The best order of 7 unequal ions in a linear harmonic trap

7 classical particles move on the x axis: 5 of kind A (charge q = 1, trap energy 0.5x²) and 2 of kind B (charge q = 1, trap energy x²). A pair at distance r adds qq′/r. Find the order in the ground state, and enclose its energy E₀.

Bounds, including the cost of other orders, are rounded outwards (lower ones down, upper ones up), and the closest rival's energy down and its slack up. Percentages come from the printed bounds.

Clusters first. Write each trap energy as kx²/2. The k total 9, so Lagrange's identity bounds the trap energy below by Σ_pairs kk′r²/18, and each pair can be minimized alone.
pair | number | energy | best r | minimum
AA | 10 | (1/18)r² + 1/r | 2.08 | 0.7211
AB | 10 | (1/9)r² + 1/r | 1.651 | 0.9086
BB | 1 | (2/9)r² + 1/r | 1.31 | 1.1447
So E₀ ≥ 17.44. The sum of a triple's three such pair energies has the minimum (certified as below) AAA 2.414 (×10), ABA 2.657 (×20), ABB 3.191 (×5). Each pair lies in 5 triples, and dividing the total by 5 gives E₀ ≥ 18.64. The 35 clusters of 4, divided by 10, give 20.03. The 21 clusters of 5, divided by 10, give 21.13.

In a fixed order each pair energy is convex in x′ − x, so it lies above its tangent at trial positions, a constant force qq′/r². The particles then decouple. With G the net force on one from the others, minimizing kx²/2 − Gx gives E ≥ E_trial − Σ (kx − G)²/(2k) for that whole order. Take AAABBAA at −2.3, −1.47, −0.75, −0.08, 0.58, 1.33, 2.19. For each later particle, a row gives the distance, the pair energy and the force on that particle.
A₁ | 0.83, 1.204819, 1.4516 | 1.55, 0.645161, 0.4162 | 2.22, 0.45045, 0.2029 | 2.88, 0.347222, 0.1206 | 3.63, 0.275482, 0.0759 | 4.49, 0.222717, 0.0496
A₂ | 0.72, 1.388889, 1.929 | 1.39, 0.719424, 0.5176 | 2.05, 0.487805, 0.238 | 2.8, 0.357143, 0.1276 | 3.66, 0.273224, 0.0747
A₃ | 0.67, 1.492537, 2.2277 | 1.33, 0.75188, 0.5653 | 2.08, 0.480769, 0.2311 | 2.94, 0.340136, 0.1157
B₄ | 0.66, 1.515152, 2.2957 | 1.41, 0.70922, 0.503 | 2.27, 0.440529, 0.1941
B₅ | 0.75, 1.333333, 1.7778 | 1.61, 0.621118, 0.3858
A₆ | 0.86, 1.162791, 1.3521
particle | G | kx | slack
A₁ | −2.3168 | −2.3 | 0.00014
A₂ | −1.4353 | −1.47 | 0.00060
A₃ | −0.7946 | −0.75 | 0.00099
B₄ | −0.0446 | −0.16 | 0.0033
B₅ | 1.056 | 1.16 | 0.0027
A₆ | 1.3633 | 1.33 | 0.00055
A₇ | 2.172 | 2.19 | 0.00016
The rows' pair energies sum to 3.145851 + 3.226485 + 3.065322 + 2.664901 + 1.954451 + 1.162791, and the trap adds 7.632000. The minimum for AAABBAA is therefore in [22.8433, 22.8519].

trial for AAABBAA | lower | upper | gap/E₀
equal spacing 0.7 from −2.2, matched to the equilibrium | 21.6 | 23.1 | 6.6%
equilibrium rounded to 0.1 | 22.52 | 22.89 | 1.6%
equilibrium rounded to 0.01 | 22.8433 | 22.8519 | 0.038%
equilibrium rounded to 0.001 | 22.851166 | 22.851188 | 9.6×10⁻⁵%
Measured from the final upper bound, the cluster bounds leave 24%, 18%, 12% and 7.5%.

The closest rival, AABABAA, taken at −2.23, −1.38, −0.64, 0, 0.64, 1.38, 2.23, has the unbalanced forces 0.001, −0.04, 0.083, 0, −0.083, 0.04, −0.001, so it can't go below its energy less its slack, 23.089 − 0.006 = 23.083. Certifying all 12 orders (up to reflection) at their equilibria, in interval arithmetic, took 0.02 s.
rank | order | spacings | E, at least
1 | AAABBAA | 0.83, 0.72, 0.67, 0.65, 0.75, 0.86 | 22.851185
2 | AABABAA | 0.85, 0.75, 0.64, 0.64, 0.75, 0.85 | 23.089
3 | AAABABA | 0.83, 0.71, 0.67, 0.64, 0.64, 0.91 | 23.469
4 | AAAABBA | 0.82, 0.70, 0.65, 0.63, 0.67, 0.93 | 23.564
5 | AABAABA | 0.84, 0.74, 0.63, 0.63, 0.63, 0.91 | 23.737
6 | ABAAABA | 0.90, 0.62, 0.62, 0.62, 0.62, 0.90 | 24.41
7 | AAABAAB | 0.82, 0.71, 0.66, 0.64, 0.65, 0.65 | 24.62
8 | AAAABAB | 0.82, 0.70, 0.65, 0.63, 0.67, 0.66 | 24.68
9 | AABAAAB | 0.84, 0.74, 0.62, 0.63, 0.64, 0.64 | 24.91
10 | AAAAABB | 0.81, 0.69, 0.64, 0.62, 0.61, 0.70 | 25.10
11 | ABAAAAB | 0.90, 0.62, 0.62, 0.62, 0.63, 0.64 | 25.60
12 | BAAAAAB | 0.63, 0.63, 0.61, 0.61, 0.63, 0.63 | 26.82
The first equilibrium's energy is at most 22.851186. So 22.851185 ≤ E₀ ≤ 22.851186, and the ground state is AAABBAA. Any inequivalent order costs at least 0.23 more, about 1.0% of E₀.